Ground-state bootstrap of a triangle of double wells

On the whole of ℝ³, with ħ = 1, H = ½(p_x² + p_y² + p_z²) + V and
  V = −0.5(x² + y² + z²) + 0.5(x⁴ + y⁴ + z⁴) + [(x − y)⁴ + (x − z)⁴ + (y − z)⁴].
Bound the ground energy E₀ on both sides.

Bounds, including derived ones, are rounded outwards (lower ones down, upper ones up). Widths and growth factors come from the printed numbers, and keep two significant digits.

Expanded, V = 2.5x⁴ − 4x³y − 4x³z + 6x²y² + 6x²z² − 4xy³ − 4xz³ + 2.5y⁴ − 4y³z + 6y²z² − 4yz³ + 2.5z⁴ − 0.5x² − 0.5y² − 0.5z². The ground state is invariant under (x, y, z) → (−x, −y, −z), (y, z) → (z, y) and (x, y) → (y, x). The partial derivatives of V are
  V_x = 10x³ − 12x²y − 12x²z + 12xy² + 12xz² − 4y³ − 4z³ − x
  V_y = −4x³ + 12x²y − 12xy² + 10y³ − 12y²z + 12yz² − 4z³ − y
  V_z = −4x³ + 12x²z − 12xz² − 4y³ + 12y²z − 12yz² + 10z³ − z
Stationarity, ⟨[H, O]⟩ = 0, gives
  O = xp_x: ⟨p_x²⟩ = 10⟨x⁴⟩ − 12⟨x³y⟩ − 12⟨x³z⟩ + 12⟨x²y²⟩ + 12⟨x²z²⟩ − 4⟨xy³⟩ − 4⟨xz³⟩ − ⟨x²⟩
So E₀ = ⟨ε⟩, with ε = 7.5x⁴ − 12x³y − 12x³z + 18x²y² + 18x²z² − 12xy³ − 12xz³ + 7.5y⁴ − 12y³z + 18y²z² − 12yz³ + 7.5z⁴ − x² − y² − z².

Every state has ⟨O†O⟩ ≥ 0, and the ground state also has ⟨O†[H, O]⟩ ≥ 0, as O cannot lower its energy. For O = ∂_x + W, with a polynomial W, these are ⟨P⟩ ≥ 0 and ⟨N⟩ ≥ 0, where
  P = xV_x + W² − W_x, N = ½V_xx − 2WV_x + 0.5|∇W|², and likewise in the other variables.

From below:
  O = ∂_x + 2x − 0.7y − 0.7z: P₁ = 10x⁴ − 12x³y − 12x³z + 12x²y² + 12x²z² − 4xy³ − 4xz³ + 3x² − 2.8xy − 2.8xz + 0.49y² + 0.98yz + 0.49z² − 2
  O = ∂_y − 0.7x + 2y − 0.7z: P₂ = −4x³y + 12x²y² − 12xy³ + 10y⁴ − 12y³z + 12y²z² − 4yz³ + 0.49x² − 2.8xy + 0.98xz + 3y² − 2.8yz + 0.49z² − 2
  O = ∂_z − 0.7x − 0.7y + 2z: P₃ = −4x³z + 12x²z² − 12xz³ − 4y³z + 12y²z² − 12yz³ + 10z⁴ + 0.49x² + 0.98xy − 2.8xz + 0.49y² − 2.8yz + 3z² − 2
  ε − 0.5P₁ − 0.5P₂ − 0.5P₃ = 2.5x⁴ − 4x³y − 4x³z + 6x²y² + 6x²z² − 4xy³ − 4xz³ + 2.5y⁴ − 4y³z + 6y²z² − 4yz³ + 2.5z⁴ − 2.99x² + 2.31xy + 2.31xz − 2.99y² + 2.31yz − 2.99z² + 3
This equals 1.83 + vᵀGv, where the positive pivots of G's Gaussian elimination show that it is a sum of squares:
  v = (z², yz, y², xz, xy, x², 1), G = [2.5, −2, 1.94, −2, −1.37, 1.94, −1.495; −2, 2.12, −2, 1.37, 1.37, −1.37, 1.155; 1.94, −2, 2.5, −1.37, −2, 1.94, −1.495; −2, 1.37, −1.37, 2.12, 1.37, −2, 1.155; −1.37, 1.37, −2, 1.37, 2.12, −2, 1.155; 1.94, −1.37, 1.94, −2, −2, 2.5, −1.495; −1.495, 1.155, −1.495, 1.155, 1.155, −1.495, 1.17], pivots ≈ 2.5, 0.52, 0.61, 0.42, 0.078, 0.045, 0.025
Hence E₀ ≥ 1.83.

From above:
  O = ∂_x + 3.4x − 0.4y − 0.4z: N₄ = −68x⁴ + 89.6x³y + 89.6x³z − 91.2x²y² − 19.2x²yz − 91.2x²z² + 36.8xy³ + 9.6xy²z + 9.6xyz² + 36.8xz³ − 3.2y⁴ − 3.2y³z − 3.2yz³ − 3.2z⁴ + 21.8x² − 12.8xy − 12.8xz + 6y² + 6z² + 5.44
  O = ∂_y − 0.4x + 3.4y − 0.4z: N₅ = −3.2x⁴ + 36.8x³y − 3.2x³z − 91.2x²y² + 9.6x²yz + 89.6xy³ − 19.2xy²z + 9.6xyz² − 3.2xz³ − 68y⁴ + 89.6y³z − 91.2y²z² + 36.8yz³ − 3.2z⁴ + 6x² − 12.8xy + 21.8y² − 12.8yz + 6z² + 5.44
  O = ∂_z − 0.4x − 0.4y + 3.4z: N₆ = −3.2x⁴ − 3.2x³y + 36.8x³z + 9.6x²yz − 91.2x²z² − 3.2xy³ + 9.6xy²z − 19.2xyz² + 89.6xz³ − 3.2y⁴ + 36.8y³z − 91.2y²z² + 89.6yz³ − 68z⁴ + 6x² − 12.8xz + 6y² − 12.8yz + 21.8z² + 5.44
  −ε − 0.15N₄ − 0.15N₅ − 0.15N₆ = 3.66x⁴ − 6.48x³y − 6.48x³z + 9.36x²y² + 9.36x²z² − 6.48xy³ − 6.48xz³ + 3.66y⁴ − 6.48y³z + 9.36y²z² − 6.48yz³ + 3.66z⁴ − 4.07x² + 3.84xy + 3.84xz − 4.07y² + 3.84yz − 4.07z² − 2.448
This equals −3.75 + vᵀGv:
  v = (z², yz, y², xz, xy, x², 1), G = [3.66, −3.24, 3.1, −3.24, −2.8, 3.1, −2.035; −3.24, 3.16, −3.24, 2.8, 2.8, −2.8, 1.92; 3.1, −3.24, 3.66, −2.8, −3.24, 3.1, −2.035; −3.24, 2.8, −2.8, 3.16, 2.8, −3.24, 1.92; −2.8, 2.8, −3.24, 2.8, 3.16, −3.24, 1.92; 3.1, −2.8, 3.1, −3.24, −3.24, 3.66, −2.035; −2.035, 1.92, −2.035, 1.92, 1.92, −2.035, 1.302], pivots ≈ 3.7, 0.29, 0.19, 0.12, 0.027, 0.024, 0.039
Hence E₀ ≤ 3.75.

Give weight 1 to x, y and z and weight 2 to each momentum. Both conditions, for all O up to a total weight, and stationarity, for products of two such O, form a semidefinite program in the moments. Its least and greatest ⟨H⟩ bound E₀, and its duals are checked exactly. The width between the bounds is relative to the zero-point energy, E₀ − min V ≈ 2.96.

constraints | free moments | lower | upper | width | seconds
⟨V⟩ with position moments only | 6 | −0.3751 | none | — | 0.02
weight 2, without ⟨O†[H, O]⟩ ≥ 0 | 6 | 1.87 | none | — | 0.03
weight 2 (13 operators) | 6 | 1.87 | 3.46 | 0.54 | 0.05
weight 3 (32 operators) | 15 | 2.5744 | 2.69 | 0.039 | 0.1
weight 4 (71 operators) | 29 | 2.582085 | 2.5841 | 6.8×10⁻⁴ | 0.7
weight 5 (140 operators) | 54 | 2.58214966 | 2.5821542 | 1.5×10⁻⁶ | 5
weight 6 (259 operators) | 92 | 2.58214991 | 2.58214996 | 1.7×10⁻⁸ | 30

Trial states give E₀ ≤ 3.10 (Hartree product) and E₀ ≤ 2.58214993 (24 oscillator states a variable). The bootstrap's upper bound passes the first at weight 3.

With constraints left out at weight 4, each bound's distance from the opposite end of the best interval, [2.58214991, 2.58214993], grows by the factor in brackets:

restriction | lower | upper
momenta appear in no product | 2.560 (×340) | 3.40 (×420)
no O above weight 2 mixes variables | 2.38 (×3100) | 3.00 (×210)
no O above weight 2 mixes three variables | 2.582056 (×1.4) | 2.5846 (×1.3)
⟨O†[H, O]⟩ ≥ 0 only to weight 3, stationarity kept | 2.5744 (×120) | 2.69 (×55)
⟨O†O⟩ only to weight 3 | 2.5755 (×100) | 2.616 (×17)

The same constraints bound other means. The further columns are uncertified.

mean of | certified at weight 4 | a loose optimum at weight 2, without ⟨O†[H, O]⟩ ≥ 0 | Hartree product state
x² | [0.3097, 0.3119] | 0.4430 | 0.18
xy | [0.1569, 0.1592] | 0.26 | 0.00045
x⁴ | [0.2624, 0.2642] | 0.2925 | 0.087
p_x² | [1.25119, 1.25219] | 0.98 | 1.43

The loose optimum has ⟨x⁴⟩/⟨x²⟩² = 1.49, while the true ratio is in [2.697, 2.755]. O = x + 0.92y + 0.92z − 0.03x³ − 0.04x²y − 0.04x²z − 0.12xy² − 0.12xz² has zero mean, ⟨O[H, O]⟩ ≤ 1.154 and ⟨O²⟩ ≥ 1.4531, so E₁ − E₀ ≤ 0.795 (diagonalization gives 0.782). The harmonic approximation min V + ½Σω, with min V ≈ −0.375 and ω ≈ 1.41, 1.41, 1.41, gives 1.74, which is provably too low.